Rydberg blockade on a 9×2 array, at detuning Δ = 2

18 atoms sit on a square grid of spacing 1:
  1  2
  3  4
  5  6
  7  8
  9 10
 11 12
 13 14
 15 16
 17 18
A radius of 1.6 blockades 41 pairs. No such pair may be doubly excited. In units of half the Rabi frequency, H = −Σ σˣᵢ − Δk on the allowed configurations, where k counts excited atoms and Δ = 2. Bound the lowest energy E₀.

Bounds, including those on Hψ/ψ, ⟨k⟩ and the cliques' levels, are rounded outwards (lower ones down, upper ones up). Widths come from the printed bounds.

Keeping the blockade only inside the cliques {1,2,3,4}, {5,6,7,8}, {9,10,11,12}, {13,14,15,16}, {17,18} enlarges the space, which can only lower the energy. Each clique is then a superatom whose drive grows as √size, with lowest level −(2 + √(4 + 4×4))/2 > −3.237 and −(2 + √(4 + 4×2))/2 > −2.733, so E₀ ≥ −4×3.237 − 2.733 = −15.681.

Off-diagonal elements are ≤ 0, so E₀ ≥ min Hψ/ψ for any ψ > 0 (Barta). The N(k) configurations with k excitations leave at most F(k) atoms free to be excited. Take ψ = 0.87ᵏ. Then Hψ/ψ (last column) is lowest for an excited set that leaves the most free:
k | N | such a set | its free atoms | F | −k/0.87 − 2k − 0.87F ≥
0 | 1 | {} | {1…18} | 18 | −15.66
1 | 18 | {1} | {5…18} | 14 | −15.33
2 | 112 | {1,5} | {9…18} | 10 | −15
3 | 280 | {1,5,9} | {13…18} | 6 | −14.67
4 | 240 | {1,5,9,13} | {17,18} | 2 | −14.34
5 | 32 | {1,5,9,13,17} | {} | 0 | −15.75
So this ψ gives E₀ ≥ −15.75. From above, ψ = 0.9ᵏ weights the rows by N×0.81ᵏ ≈ 1, 14.6, 73.5, 149, 103, 11.2. The unrounded weights give ⟨k⟩ ≥ 3.056, so E₀ ≤ −(2 + 2/0.9)⟨k⟩ ≤ −12.90.

Now let ψ be any function of k. Barta gives E₀ ≥ −14.76 if every ratio r(k) = ψ(k+1)/ψ(k) has F(k)r(k) ≤ 14.76 − 2k − k/r(k−1). Rounding each down:
  r(0) = 14.76/18 → 0.82
  r(1) = (14.76 − 2 − 1/0.82)/14 → 0.824
  r(2) = (14.76 − 4 − 2/0.824)/10 → 0.833
  r(3) = (14.76 − 6 − 3/0.833)/6 → 0.859
  r(4) = (14.76 − 8 − 4/0.859)/2 → 1.051
and finally 14.76 − 10 − 5/1.051 ≈ 0.0026 ≥ 0. This is a tridiagonal eigenproblem with squared off-diagonals (k+1)F(k) = 18, 28, 30, 24, 10. Rayleigh's upper bound replaces F(k) by its mean (k+1)N(k+1)/N(k), giving 18, 2²×112/18 ≈ 24.9, 3²×280/112 ≈ 22.5, 4²×240/280 ≈ 13.7, 5²×32/240 ≈ 3.33.

Or each excited atom brings its own factor:
atoms | neighbours | factor | true occupation ≈
1, 2, 17, 18 | 1: {2,3,4} | 1.02 | 0.38
3, 4, 15, 16 | 3: {1,2,4,5,6} | 0.58 | 0.01
5, 6, 13, 14 | 5: {3,4,6,7,8} | 1.02 | 0.36
7, 8, 11, 12 | 7: {5,6,8,9,10} | 0.58 | 0.01
9, 10 | 9: {7,8,10,11,12} | 1.02 | 0.36
Of the 683 configurations, none is worse than the first of these three:
  {1,5,9,13,17} excited, none free: −10 − 5/1.02 ≥ −14.902
  {3,7,11,15} excited, none free: −8 − 4/0.58 ≥ −14.897
  none excited, all free: −10×1.02 − 8×0.58 ≥ −14.840
So E₀ ≥ −14.902, against −15.75 with one factor.

Barta's and Rayleigh's bounds, each optimized separately, with parameters counted after symmetry and widths relative to the 3.7982 that driving provably gains below −10:
  ψ(k), from the two tridiagonal eigenvalues (5 parameters): [−14.7572, −13.0121], 46%
  a factor per excited atom (5 parameters): [−14.8846, −13.7844], 29%
  × a function of k (9 parameters): [−14.3385, −13.7879], 14%
  × a factor per free atom (13 parameters): [−13.8705, −13.7968], 1.9%
  eigenvector (all 683 configurations): [−13.7983, −13.7982]

Elsewhere ψ(k) gives [−3.73, −3.55] at Δ = −4, [−9.02, −7.98] at Δ = 0 and [−100.51, −100.16] at Δ = 20. For large Δ the ends approach −5Δ − 10/Δ and −5Δ − 3.33/Δ.